7 repelling beads joined by 11 springs

Classical beads a to g move in a plane. Each of the springs ab, ad, ae, ag, bc, bg, cd, cf, de, ef, fg has the energy r²/2, and each of the 21 pairs of beads adds 1/r, r being their distance. Springs can cross. Enclose the lowest energy E₀.

Bounds are rounded outwards (lower ones down, upper ones up), the best c down, and energies in other dimensions up. Unless stated otherwise, gaps come from the printed bounds.

For any w > 0, 1/r ≥ m(w) − wr²/2 with m = (3/2)w^(1/3), and equality at w = 1/r³. Giving each pair a weight w leaves Σ m(w) plus a quadratic form in the positions, with the matrix Ω = L − L(w), where L is the springs' graph Laplacian and L(w) that of the weights. So Ω ⪰ 0 proves E₀ ≥ Σ m(w).

Equal weights. The degrees are 4, 3, 3, 3, 3, 3, 3, and det(λ − L) = λ(λ − 2)(λ − 4)(λ² − 8λ + 14)². Its lowest nonzero root, 2, must cover the eigenvalue 7w of L(w), so w = 0.2857 (rounded down) and E₀ ≥ 20.74.

Paths. There are 11, 10 pairs at graph distances D = 1, 2. Try w = c/D³. By Cauchy–Schwarz a pair's r² is at most D times the sum of r² along a shortest path, so it loads each spring there by c/D², shared equally among such paths. The loads, divided by c, are
ab ad ae ag bc cd cf ef fg: 1 + 2/4 = 1.5
bg de: 1 + 1/4 = 1.25
Loads up to 1 keep Ω ⪰ 0, so c ≈ 0.6667. The unrounded c gives m ≈ 1.3104, 0.6552 and E₀ ≥ 20.96. Testing Ω directly allows c = 0.7619, for 21.92.

Free weights. E is convex in the Gram matrix of the beads, so its minimum in 6 dimensions is easy to find, and its unrounded distances give the best w, here rounded down.
pairs | D | r | w | m | r in 2D
ab ad ae ag | 1 | 1.163 | 0.635 | 1.2893 | 1.16
bc cd ef fg | 1 | 1.218 | 0.553 | 1.2312 | 1.09
bg de | 1 | 1.075 | 0.805 | 1.3954 | 1.09
cf | 1 | 1.242 | 0.522 | 1.2078 | 1.84
ac af | 2 | 1.517 | 0.286 | 0.9883 | 0.92
bd eg | 2 | 1.754 | 0.185 | 0.8547 | 2.04
be dg | 2 | 2.057 | 0.114 | 0.7273 | 2.31
bf ce cg df | 2 | 1.679 | 0.211 | 0.8930 | 1.78
Ω has the diagonal 0.888, 0.497, 0.664, 0.497, 0.497, 0.664, 0.497, and exact elimination finds only the positive pivots 0.888, 0.347, 0.259, 0.005, 0.004, 0.003. So E₀ ≥ 22.79. Weights of 14 digits (<0.01 s) give 22.80, and with the best of 150 descents in 2D,
22.80 ≤ E₀ ≤ 23.70.

Relative to the upper bound, the gap is 12% with equal weights, 12% with paths, 7.5% with the best c and 3.8% with free weights. The relaxed optimum spans 3 dimensions (numerically), with Σx² = 3.08, 1.93, 1.53 along its principal axes. The trial has Σx² = 4.17, 2.86. Of the gap, from unrounded values, 10.8% is the quadratic form Ω, and the tangents lose 89.2%, led by the rows of ac (49.6%), cf (24.2%) and bc (6.9%). The best energies found in 1D (28.85) and in 3D (22.81) obey the same bound.